A two-dimensional donor in a disc with a magnetic field: Temple and Lehmann bounds

In effective atomic units, H = ½(−i∇ + A)² − 1/r acts in the 2D continuum region r < 8, with ψ = 0 at r = 8. The vector potential A_φ = 0.05r describes a uniform field B = 0.1. States go as e^(imφ). Enclose E, the second level with m = −1. Levels are counted within that sector.

Bounds, including intermediate ones, are rounded outwards (lower ones down, upper ones up). Gaps and percentages come from the printed numbers.

If E < ρ ≤ E₃, the third level, then (H − E)(H − ρ) ≥ 0. That gives Temple's E ≥ ⟨H⟩ − variance/(ρ − ⟨H⟩) whenever ⟨H⟩ < ρ. Here ½(m/r + A_φ)² = 0.5/r² − 0.05 + 0.00125r². The terms −0.05 + 0.00125r² are at least −0.05. Removing the wall at r = 8 lowers every level, to the Coulomb level n = 1 + 5/2 = 7/2, so E₃ ≥ −1²/(2·3.5²) − 0.05 ≥ −0.09082. A share 0.52 of the kinetic energy holds −1/r above its level n = 3/2, −(2/9)/0.52. The other 0.48 sees the empty cavity, whose third level exceeds 0.8085, so E₃ ≥ 0.48·0.8085 − (2/9)/0.52 − 0.05 ≥ −0.08928. The tangent 1/r ≤ (15/32)/r² + 8/15 turns the empty cavity's Bessel order 1 into 1/4. That function's third positive zero exceeds 9.042, so E₃ ≥ 9.042²/128 − 8/15 − 0.05 ≥ 0.05539. For a higher floor, a polynomial with two nodes whose local energy Hψ/ψ is proved to exceed 0.399 shows that E₃ does too. Rounding down, take ρ = 0.39.

Put r = 8x and write the radial function as r f(x). On 0 < x < 1,
  Hf = [−25x f″ − 75f′ − (400 + 160x − 256x³)f]/(3200x).
The measure is x³ dx, and f needs f(1) = 0. The first three basis functions are
  f₁ = 1 − x,  Hf₁ = −(13/128)/x + 3/40 + (1/20)x + (2/25)x² − (2/25)x³
  f₂ = x − x²,  Hf₂ = −(3/128)/x − 1/16 + (3/40)x + (1/20)x² + (2/25)x³ − (2/25)x⁴
  f₃ = x² − x³,  Hf₃ = −1/16 − (1/128)x + (3/40)x² + (1/20)x³ + (2/25)x⁴ − (2/25)x⁵
i, j | ⟨fᵢ, fⱼ⟩ | ⟨fᵢ, Hfⱼ⟩ | ⟨Hfᵢ, Hfⱼ⟩
1, 1 | 1/60 | −691/268800 | 4953763/6451200000
1, 2 | 1/105 | −863/806400 | ≈4.05836814e-4
2, 2 | 1/168 | −1429/4032000 | ≈2.82284240e-4
1, 3 | 1/168 | −977/2016000 | ≈2.76674819e-4
2, 3 | 1/252 | −547/7392000 | ≈2.53405804e-4
3, 3 | 1/360 | 1151/12672000 | ≈2.70861750e-4

The 2×2 secular equation 3456000ε² + 334920ε − 95191 = 0 has roots −0.22134 and 0.12444 (rounded up), so E ≤ 0.12444. Lehmann's vector, which maximizes the Temple bound, is near
  f = f₁ − 3f₂ = 1 − 4x + 3x²,
  Hf = −(1/32)/x + 21/80 − (7/40)x − (7/100)x² − (8/25)x³ + (6/25)x⁴,
with ⟨H⟩ = 111/2200 ≈ 0.050 and variance 0.06415. Subtracting 0.06415/0.34 ≈ 0.189 gives E ≥ −0.139.
The 3×3 secular equation ε³ − 0.390398ε² − 0.144764ε + 0.00382362 ≈ 0 has roots −0.24995, 0.024854 and 0.61551 (rounded up), so E ≤ 0.024854. Lehmann's vector is near
  f = 6f₁ − 19f₂ + 11f₃ = 6 − 25x + 30x² − 11x³,
  Hf = −(21/128)/x + 19/20 − (155/128)x + (71/200)x² − (29/20)x³ + (12/5)x⁴ − (22/25)x⁵,
with ⟨H⟩ = 473/13056 ≈ 0.0362 and variance 0.008306. Subtracting 0.008306/0.3538 ≈ 0.0235 gives E ≥ 0.0127.

More polynomials close the gap, which is given relative to Δ = E₃ − E ≈ 0.384:
functions | Ritz upper | Temple with Ritz's vector | Lehmann lower | gap/Δ | seconds
2 | 0.13 | −0.23 | −0.14 | 0.70 | 0.002
3 | 0.025 | −0.018 | 0.013 | 0.031 | 0.003
4 | 0.01599 | 0.01481 | 0.01553 | 0.0012 | 0.005
5 | 0.0158986 | 0.0158410 | 0.0158888 | 2.6e-5 | 0.006
7 | 0.015894566 | 0.015894383 | 0.015894478 | 2.3e-7 | 0.009
9 | 0.0158945598951 | 0.0158945598867 | 0.0158945598913 | 9.9e-12 | 0.01

The lower bound that each floor gives, with three functions:
floor | ρ | Lehmann
free atom | −0.09082 | no bound
shared kinetic energy | −0.08928 | no bound
inverse-square tangent | 0.05539 | −0.1745
local energy | 0.399 | 0.0137
At ρ = 0.39, raising the lower bound from 0.013 to 0.0158945598913 closes 24% of the 3-function gap.

Local-energy bounds on the same level with ∂ψ/∂r = −σψ at r = 8:
σ | lower | upper
0 | −0.09120 | −0.09119
0.1 | −0.07561 | −0.07560
1 | −0.01948 | −0.01947
∞ (ψ = 0) | 0.01589 | 0.01590
The level crosses zero between σ = 1 and ∞.